Three-spin clusters in a Heisenberg magnet on a graph of five sites and seven bonds

Site i has spin sᵢ and spin vector Sᵢ (ħ = 1). Enclose the lowest eigenvalue E₀ of
  (a) H = 3S₁·S₂ + 3S₁·S₃ + 2S₂·S₃ + 3S₂·S₄ + 3S₂·S₅ + 3S₃·S₄ + 3S₃·S₅, with all spins 1/2
  (b) H = S₁·S₂ + S₁·S₃ + 2S₂·S₃ + S₂·S₄ + S₂·S₅ + S₃·S₄ + S₃·S₅, with all spins 1/2
  (c) H = 3S₁·S₂ + 3S₁·S₃ + 2S₂·S₃ + 4S₂·S₄ + 3S₂·S₅ + 4S₃·S₄ + 3S₃·S₅, with all spins 1/2
  (d) H = 3S₁·S₂ + S₁·S₃ + 3S₂·S₃ + 3S₂·S₄ + 3S₂·S₅ + S₃·S₄ + S₃·S₅, with all spins 1/2

Bounds are rounded outwards (lower ones down, upper ones up). Percentages come from the rounded numbers as printed.

(a) Giving each term its own lowest eigenvalue, E₀ ≥ −15. On the doublets of three spins ½, the swaps 2Sᵢ·Sⱼ + ½ act as reflections in mirrors 60° apart. So a cluster with couplings u, v, w has the levels −(u + v + w)/4 ± R/2, with R² = u² + v² + w² − uv − uw − vw, and a quartet at (u + v + w)/4. Split H into these parts:
  3S₁·S₂ + 3S₁·S₃ has R² = 9 + 9 − 9 = 9, minimum −3
  2S₂·S₃ + 3S₂·S₄ + 3S₃·S₄ has R² = 4 + 9 + 9 − 6 − 6 − 9 = 1, minimum −5/2
  3S₂·S₅ + 3S₃·S₅ has R² = 9, minimum −3
So E₀ ≥ −17/2 = −8.5.

For an upper bound, take the state with
  S₁ + S₄ + S₅ (spin 3/2) and S₂ + S₃ (spin 1) coupled to spin 1/2 up, with scalar product −5/2 and ⟨S₁ᶻ⟩ = ⟨S₄ᶻ⟩ = ⟨S₅ᶻ⟩ = 5/18, ⟨S₂ᶻ⟩ = ⟨S₃ᶻ⟩ = −1/6
In a group of sites at its largest spin p, Sᵢ acts as sᵢ/p times the group's spin, and an inner bond gives sᵢsⱼ. The moments follow from a rule: if spins p and q are coupled to total spin S with Sᶻ = S, the first has the mean z component [S(S+1) + p(p+1) − q(q+1)]/(2S + 2). This gives ⟨H⟩ = 3·(−5/12) + 3·(−5/12) + 2·(1/4) + 3·(−5/12) + 3·(−5/12) + 3·(−5/12) + 3·(−5/12) = −7.

Hence −8.5 ≤ E₀ ≤ −7, a gap of 21% of the trial energy's depth below the spectrum's mean (at 0). Numerically (uncertified) E₀ ≈ −7.0000, so the lower bound has all of the slack.

(b) Term by term, E₀ ≥ −6. Split H into these parts:
  S₁·S₂ + S₁·S₃ has R² = 1 + 1 − 1 = 1, minimum −1
  S₂·S₃ + S₂·S₄ + S₃·S₄ has R² = 1 + 1 + 1 − 1 − 1 − 1 = 0, minimum −3/4
  S₂·S₃ + S₂·S₅ + S₃·S₅ has R² = 0, minimum −3/4
The shared terms add up: 1 + 1 = 2 for S₂·S₃. So E₀ ≥ −5/2 = −2.5.

For an upper bound, take the state with
  S₂ + S₃ (spin 1) and S₁ + S₄ + S₅ (spin 3/2) coupled to spin 1/2 up, with scalar product −5/2 and ⟨S₁ᶻ⟩ = ⟨S₄ᶻ⟩ = ⟨S₅ᶻ⟩ = 5/18, ⟨S₂ᶻ⟩ = ⟨S₃ᶻ⟩ = −1/6
This gives ⟨H⟩ = −5/12 − 5/12 + 2·(1/4) − 5/12 − 5/12 − 5/12 − 5/12 = −2.

Hence −2.5 ≤ E₀ ≤ −2, a gap of 25% of the trial energy's depth below the spectrum's mean (at 0). Numerically E₀ ≈ −2.0000, so the lower bound has all of the slack.

(c) Term by term, E₀ ≥ −33/2. Split H into these parts:
  3S₁·S₂ + 3S₁·S₃ has R² = 9 + 9 − 9 = 9, minimum −3
  2S₂·S₃ + 4S₂·S₄ + 4S₃·S₄ has R² = 4 + 16 + 16 − 8 − 8 − 16 = 4, minimum −7/2
  3S₂·S₅ + 3S₃·S₅ has R² = 9, minimum −3
So E₀ ≥ −19/2 = −9.5.

For an upper bound, take 5a − 5b + 4c, where a = (1,2)(3,4), b = (2,4)(3,5), c = (1,3)(2,5) are products of singlets (↑↓ − ↓↑)/√2, with the free spin up. Between two of them, Sᵢ·Sⱼ is −3/4 or 3/4 times the overlap if their bonds link i to j in an odd or even number of steps, and otherwise 0. So
  ⟨a|H|a⟩ = (3/4)(−3 − 4) = −21/4
  ⟨a|b⟩ = −1/4, ⟨a|H|b⟩ = (−3/16)(−3 − 3 + 2 − 4 − 3 − 4 − 3) = 27/8
  ⟨a|c⟩ = 1/4, ⟨a|H|c⟩ = (3/16)(−3 − 3 + 2 − 4 − 3 − 4 − 3) = −27/8
  ⟨b|H|b⟩ = (3/4)(−4 − 3) = −21/4
  ⟨b|c⟩ = −1/4, ⟨b|H|c⟩ = (−3/16)(−3 − 3 + 2 − 4 − 3 − 4 − 3) = 27/8
  ⟨c|H|c⟩ = (3/4)(−3 − 3) = −9/2
and ⟨H⟩ = [25·(−21/4) − 50·(27/8) + 40·(−27/8) + 25·(−21/4) − 40·(27/8) + 16·(−9/2)]/[25 − 50·(−1/4) + 40·(1/4) + 25 − 40·(−1/4) + 16] = −3093/394 ≤ −7.8502.

Hence −9.5 ≤ E₀ ≤ −7.8502, a gap of 21% of the trial energy's depth below the spectrum's mean (at 0). Numerically E₀ ≈ −7.8723, so the lower bound has 99% of the slack.

(d) Term by term, E₀ ≥ −45/4. Split H into these parts:
  S₁·S₂ + S₁·S₃ + S₂·S₃ has R² = 0, minimum −3/4
  S₁·S₂ + S₂·S₄ has R² = 1, minimum −1
  S₁·S₂ + S₂·S₅ has R² = 1, minimum −1
  S₂·S₃ + S₂·S₄ + S₃·S₄ has R² = 0, minimum −3/4
  S₂·S₃ + S₂·S₅ + S₃·S₅ has R² = 0, minimum −3/4
  S₂·S₄ + S₂·S₅ has R² = 1, minimum −1
Here 1 + 1 + 1 = 3 for S₁·S₂, S₂·S₃, S₂·S₄, S₂·S₅. So E₀ ≥ −21/4 = −5.25.

For an upper bound, take the state with
  S₂ + S₃ (spin 1) and S₁ + S₄ + S₅ (spin 3/2) coupled to spin 1/2 up, with scalar product −5/2 and ⟨S₁ᶻ⟩ = ⟨S₄ᶻ⟩ = ⟨S₅ᶻ⟩ = 5/18, ⟨S₂ᶻ⟩ = ⟨S₃ᶻ⟩ = −1/6
This gives ⟨H⟩ = 3·(−5/12) − 5/12 + 3·(1/4) + 3·(−5/12) + 3·(−5/12) − 5/12 − 5/12 = −17/4 = −4.25.

Hence −5.25 ≤ E₀ ≤ −4.25, a gap of 24% of the trial energy's depth below the spectrum's mean (at 0). Numerically E₀ ≈ −4.2500, so the lower bound has all of the slack.